Bosons at fillings 2/3, 2 and 6 of the lowest Landau level, with V₀ = 1, V₄ = 0.3 and V₆ = 0.5

Spinless bosons on the infinite plane are confined to the lowest Landau level, with ν particles per flux quantum. A pair with relative angular momentum m costs Vₘ, with V₀ = 1, V₄ = 0.3 and V₆ = 0.5, and all others zero. We bound e, the least energy per particle, in this projected model.

Bounds are rounded outwards: lower ones down, and upper ones (the trial states' energies) up. Gaps and percentages come from the printed numbers.

The guiding centres Rⱼ have a structure factor s = ⟨|Σⱼ exp(ik·Rⱼ)|²⟩/N ≥ 0, averaged over angles and without the mean density's peak. Write x = k² and [f] = ∫s f exp(−x/2) dx. A particle has on average aₘ = 2ν − 2(−1)ᵐ + [Lₘ] ≥ 0 partners of relative angular momentum m, with Laguerre's Lₘ(x). The statistics make aₘ = 0 for odd m. With U = L₀ + 0.3L₄ + 0.5L₆ = 9/5 − (21/5)x + (93/20)x² − (28/15)x³ + (13/40)x⁴ − (1/40)x⁵ + (1/1440)x⁶, e = ½ΣVₘaₘ = 1.8ν − 1.8 + [U]/2. Since s ≥ 0, any W ≤ U has [W] ≤ [U]. A certificate is a W whose moment the constraints bound from below. Interval arithmetic proves each inequality for all x > 0.

ν = 2/3. No short certificate was found that gains much.

ν = 2.
W = 0.19L₁ − 0.15L₃ − 0.18L₅ + 0.3L₆ = 0.16 − 0.64x + 2.25x²/2 − 4.05x³/6 + 3.6x⁴/24 − 1.62x⁵/120 + 0.3x⁶/720 ≤ U

x | 0.5 | 1 | 2 | 4 | 6.4 | 10 | 13.7
U | 0.649 | 0.684 | 1.511 | 0.378 | 0.594 | 2.578 | −7.755
W | 0.046 | 0.107 | −0.025 | −1.317 | 0.533 | −2.073 | −9.382

So [W] = 0.88 − 0.32ν + 0.3a₆, and e ≥ 1.8 + 0.12 = 1.92.

ν = 6.
W = 0.16L₁ − 0.13L₃ − 0.17L₅ + 0.27L₆ = 0.13 − 0.54x + 1.96x²/2 − 3.57x³/6 + 3.2x⁴/24 − 1.45x⁵/120 + 0.27x⁶/720 ≤ U

x | 0.5 | 1 | 2 | 4 | 6.2 | 13.3
U | 0.649 | 0.684 | 1.511 | 0.378 | 0.269 | −14.10
W | 0.039 | 0.097 | −0.019 | −1.134 | 0.267 | −14.50

So [W] = 0.82 − 0.26ν + 0.27a₆, and e ≥ 9 − 0.37 = 8.63.

From above, a condensate with one vortex in each cell of area 2π has e = νΣU(G²) exp(−G²/2), over all reciprocal vectors. The triangular lattice's first shells, of six each, have G² = 4π/√3 times 1, 3 and 4, where U = 2.435, 7519 and 88930. The table sums all shells, unrounded. Laughlin's 1/p state has aₘ = 0 for m < p, so its energy is at most the largest that the constraints then allow.

State | ν = 2/3 | ν = 2 | ν = 6
triangular vortex lattice | 2.21 | 6.61 | 19.82
square vortex lattice | 1.56 | 4.66 | 13.98
domains of Laughlin's 1/2 and a vortex lattice | 1.74 (lattice at ν = 3/4) | 5.12 (lattice at ν = 9/4) | –

Optimized lower bounds follow, first from the pair constraints up to a given m, and last with one group of them left out.

Constraints | ν = 2/3 | ν = 2 | ν = 6 | Time
m ≤ 6 | 0 | 1.97 | 8.64 | 0.02 s
m ≤ 7 | 0 | 1.97 | 8.64 | 0.02 s
m ≤ 11 | 0.08 | 2.48 | 9.84 | 0.04 s
m ≤ 15 | 0.14 | 2.51 | 9.89 | 0.05 s
m ≤ 19 | 0.14 | 2.55 | 9.97 | 0.06 s
m ≤ 19 without the statistics' zeros | 0 | 1.51 | 7.88 | –
m ≤ 19 without aₘ ≥ 0 | −0.62 | 1.76 | 8.92 | –

With gaps relative to the best trial energy:
At ν = 2/3, 0.14 ≤ e ≤ 1.56 (91%).
At ν = 2, 2.55 ≤ e ≤ 4.66 (45%).
At ν = 6, 9.97 ≤ e ≤ 13.98 (29%).

The first amplitudes at the relaxations' optima are uncertified, and 0 means under 0.0005.

m | 0 | 2 | 4 | 6
ν = 2/3: aₘ with pair constraints | 0 | 5.05 | 0.95 | 0
in the best trial state | 1.57 | 3.77 | 1.50 | 2.16
ν = 2: aₘ with pair constraints | 3.18 | 11.97 | 6.41 | 0
in the best trial state | 4.72 | 11.31 | 4.51 | 6.48
ν = 6: aₘ with pair constraints | 12.86 | 32.34 | 23.63 | 0
in the best trial state | 14.16 | 33.92 | 13.54 | 19.45